A one-dimensional cluster A₂B₂ with contact forces

The real line holds two bosons A of mass 2 and two bosons B of mass 3. H = Σpᵢ²/2mᵢ + Σgᵢⱼδ(xᵢ − xⱼ) over six pairs (ħ = 1), where g(AA) = −1, g(AB) = −2 and g(BB) = −1. Is A₂B₂ stable, and where is the bottom E of its spectrum?

Decimal bounds, including those on the margin of stability, are rounded outwards (lower ones down, upper ones up). Percentages come from the printed bounds.

A pair of reduced mass μ has the cusp exp(−κ|x|), with κ = −μg: κ(AA) = 1 × 1 = 1, κ(AB) = 2 × 6/5 = 12/5 and κ(BB) = 1 × 3/2 = 3/2. So A₂ is bound at −½ × 1 × 1 = −1/2, AB is bound at −½ × 12/5 × 2 = −12/5 and B₂ is bound at −½ × 3/2 × 1 = −3/4.

Hall–Post: the internal kinetic energy is the sum of the pairs' relative ones with weights (mᵢ + mⱼ)/10, and each weight divides that pair's energy. That gives E ≥ −(1/2)/(2/5) − 4 × (12/5)/(1/2) − (3/4)/(3/5) = −217/10 = −21.7000.

Barta: E is at least the least Hψ/ψ of any positive ψ. The product ψ of the six cusps cancels every δ, and decays in each gap at the rate a = Σκ of the pairs spanning it. With vᵢ = −∂ᵢ ln ψ/mᵢ, the four orderings up to reflection have
ordering | a | v | Hψ/ψ = −Σ½mv² | probability
AABB | 29/5, 48/5, 63/10 | −29/10, −19/10, 11/10, 21/10 | −841/100 − 361/100 − 363/200 − 1323/200 = −409/20 | 0.2751
ABAB | 29/5, 73/10, 63/10 | −29/10, −1/2, 1/2, 21/10 | −841/100 − 3/8 − 1/4 − 1323/200 = −313/20 | 0.3618
ABBA | 29/5, 73/10, 29/5 | −29/10, −1/2, 1/2, 29/10 | −841/100 − 3/8 − 3/8 − 841/100 = −1757/100 | 0.1965
BAAB | 63/10, 73/10, 63/10 | −21/10, −1/2, 1/2, 21/10 | −1323/200 − 1/4 − 1/4 − 1323/200 = −1373/100 | 0.1666
The least value, in AABB, proves E ≥ −409/20 = −20.4500. The probabilities go as 1/Πa, halved for ABBA and BAAB with no separate mirror image, and averaging with their unrounded values gives E ≤ −17.0281.

The v need not be a gradient. Squaring ∂ᵢ + mᵢvᵢ proves E ≥ −max Σ½mv² whenever the separation speeds of two neighbours, before and after their exchange, add up to at least −2g: 2 for AA, 4 for AB and 2 for BB. The optimum rounds to this, with v reversed and negated in mirror images.
ordering | v | Σ½mv²
AABB | −2.68, −1.68, 0.96, 1.96 | 17.1496
ABAB | −2.88, −0.74, 0.62, 2.26 | 17.1616
ABBA | −2.86, −0.5, 0.5, 2.86 | 17.1092
BAAB | −2.36, −0.5, 0.5, 2.36 | 17.2088
In ABAB, for instance, AB has 2.14 + 1.86 = 4 with BAAB, BA has 1.36 + 2.64 = 4 with AABB and AB has 1.64 + 2.36 = 4 with ABBA. Hence E ≥ −17.2088.

For an upper bound, let the rate in a gap depend freely on the two groups that it separates: a = 5.7 for A–AB₂, 6.5 for B–A₂B, 9.2 for A₂–B₂ and 7.6 for AB–AB.
ordering | probability | v | Σ½mv² | contacts Σga
AABB | 0.2914 | −2.85, −1.75, 0.9, 13/6 | 19.44 | −5.7 − 18.4 − 6.5 = −30.6
ABAB | 0.3528 | −2.85, −19/30, 0.55, 13/6 | 16.07 | −11.4 − 15.2 − 13 = −39.6
ABBA | 0.2011 | −2.85, −19/30, 19/30, 2.85 | 17.45 | −11.4 − 7.6 − 11.4 = −30.4
BAAB | 0.1547 | −13/6, −0.55, 0.55, 13/6 | 14.69 | −13 − 7.6 − 13 = −33.6
The unrounded entries give E ≤ −17.0832, and sums of 3, 8 and 24 such functions, with identical particles told apart and then symmetrized, give −17.0957, −17.1083 and −17.1121 (1.2 s).

Against E ≤ −17.1121, relative gaps are 27% for Hall–Post, 20% for Barta and 0.24% for the unrounded v, whose bound is −17.1538 (10 ms). Uncertified, the optimum's multipliers (and the trial state) give probability 0.343 (0.353) to ABAB, 0.314 (0.301) to AABB and 0.203 (0.199) to ABBA, the trial state's three likeliest orderings, while ⟨δ⟩ is 2.82 (2.82) for AA, 3.52 (3.50) for AB and 3.31 (3.38) for BB.

The same bound on the fragments gives thresholds of at least −7.2546 for A + AB₂, at least −6.6442 for B + A₂B, −24/5 for AB + AB and −5/4 for A₂ + B₂. So A₂B₂ is stable, by at least 9.8575, or about 58% of |E|.